Bounds on the pair-binding energy of a ring of 7 sites in the attractive Hubbard model

The seven sites have one orbital each, and the seven bonds are 1–2–…–7 and 1–7. The Hamiltonian is H = −t Σ hᵢⱼ + U Σ nᵢ↑nᵢ↓, where hᵢⱼ = Σσ (c†ᵢσ cⱼσ + h.c.) hops along a bond. Here t = −1 and U = −1, so energies are in units of |t|.

E(N) is the lowest energy of this finite lattice model with N electrons and any spin. We bound Δ = E(6) + E(4) − 2E(5).

Bounds are rounded outwards (lower ones down, upper ones up). Differences and percentages come from the printed numbers.

The one-electron levels are −1.802 (twice), −0.445 (twice), 1.247 (twice) and 2, so five free electrons leave an open shell, with one in the two orbitals at −0.445.

energy | N = 4 | N = 5 | N = 6 | second difference
free electrons | −7.208 | −7.653 | −8.098 | 0.000
least interaction energy | −2 | −2 | −3 | −1
best determinant found (upper bounds) | −7.779 | −8.516 | −9.479 | −0.226
Lanczos vector (upper bounds) | −7.865 | −8.607 | −9.673 | −0.324

The Lanczos vectors have spins 0, 1/2 and 0. To prove Δ < 0, a lower bound on E(5) must exceed the mean of its neighbours' upper bounds, −8.769. For each N we minimize ⟨H⟩ over moments for which ⟨A†B⟩ is a positive semidefinite matrix and ⟨A†(Σnᵢ − N)⟩ = 0, averaging over the 14 permutations of the sites that preserve H, and verify the dual solution in interval arithmetic. For N = 5 every multiplet has a member with total Sᶻ = ½, so that is fixed too. At odd N, operators that lead to an impossible sector are set to annihilate the state. Rung 0 draws A and B from 1, cᵢσ, nᵢ, nᵢ↑nᵢ↓, cᵢ↑cᵢ↓ and the spins Sᵢ, and each later rung adds a family, all together with adjoints, spin-rotated images and i ↔ j.

rung | added | most moments | seconds | E(4) ≥ | E(5) ≥ | E(6) ≥ | Δ ≥ | Δ ≤
0 | – | 33 | 0.08 | −9.208 | −9.653 | −11.098 | −3.092 | 1.768
1 | nᵢ↓cᵢ↑ on the 7 sites | 45 | 0.09 | −7.933 | −8.826 | −9.965 | −0.684 | 0.114
2 | c†ⱼ↓cᵢ↑cᵢ↓ on the 7 bonds | 82 | 0.2 | −7.926 | −8.791 | −9.957 | −0.669 | 0.044
3 | nᵢcⱼ↑ on the 7 bonds | 135 | 0.2 | −7.885 | −8.691 | −9.761 | −0.432 | −0.156
4 | c†ᵢσ cⱼσ′ and cᵢσ cⱼσ′ on the 7 bonds | 190 | 0.4 | −7.883 | −8.690 | −9.761 | −0.430 | −0.158
5 | c†ₖ↓cᵢ↑cᵢ↓ on the 7 pairs i, k two bonds apart | 253 | 0.5 | −7.877 | −8.664 | −9.755 | −0.418 | −0.210
6 | nᵢcₖ↑ on the 7 pairs i, k two bonds apart | 316 | 0.8 | −7.872 | −8.639 | −9.744 | −0.402 | −0.260
7 | Sᶻᵢcⱼ↑ + S⁻ᵢcⱼ↓ on the 7 bonds | 412 | 1.9 | −7.869 | −8.637 | −9.738 | −0.393 | −0.264
8 | the spin-½ parts of c†cc, one factor per site, on the 7 connected triples | 746 | 7.7 | −7.867 | −8.622 | −9.697 | −0.350 | −0.294

Rung 3 is the first to prove Δ < 0, so no chemical potential makes N = 5 the ground state. Moving one electron between two separate copies that hold 5 each lowers their total energy by 0.294 to 0.350. Rung 6 shows that the determinants' −0.226 is too high. The last brackets on the three energies are 0.002, 0.015 and 0.024 wide, which makes that on Δ 0.056 wide, or 17% of the trial states' |Δ|.

Rung 8 gives these bounds when it is told less about the sector. With only the mean number fixed, it admits an equal mixture of 4 and 6 electrons, so no list of operators could prove Δ < 0.

rung 8 with | E(4) ≥ | E(5) ≥ | E(6) ≥ | Δ ≥ | Δ ≤
no condition on Sᶻ | −7.867 | −8.778 | −9.697 | −0.350 | 0.018
only ⟨Σnᵢ⟩ = N | −7.867 | −8.796 | −9.697 | −0.350 | 0.054

These are some of the last rung's uncertified moments, with the symmetry-averaged trial states' in brackets.

moment | N = 4 | N = 5 | N = 6
⟨n₁⟩ | 0.571 (0.571) | 0.714 (0.714) | 0.857 (0.857)
Σ⟨nᵢ↑nᵢ↓⟩ | 0.753 (0.752) | 1.084 (1.053) | 1.742 (1.718)

Around other electron numbers, rung 8 gives:

N | E(N) ≥ | E(N) ≤ | Δ ≥ | trial Δ | Δ ≤
2 | −3.943 | −3.942 | – | – | –
3 | −5.752 | −5.750 | −0.310 | −0.307 | −0.303
4 | −7.867 | −7.865 | 1.356 | 1.373 | 1.377
5 | −8.622 | −8.607 | −0.350 | −0.324 | −0.294
6 | −9.697 | −9.673 | 0.333 | 0.363 | 0.411
7 | −10.391 | −10.376 | −0.334 | −0.307 | −0.277
8 | −11.389 | −11.386 | 1.675 | 1.701 | 1.707
9 | −10.706 | −10.695 | – | – | –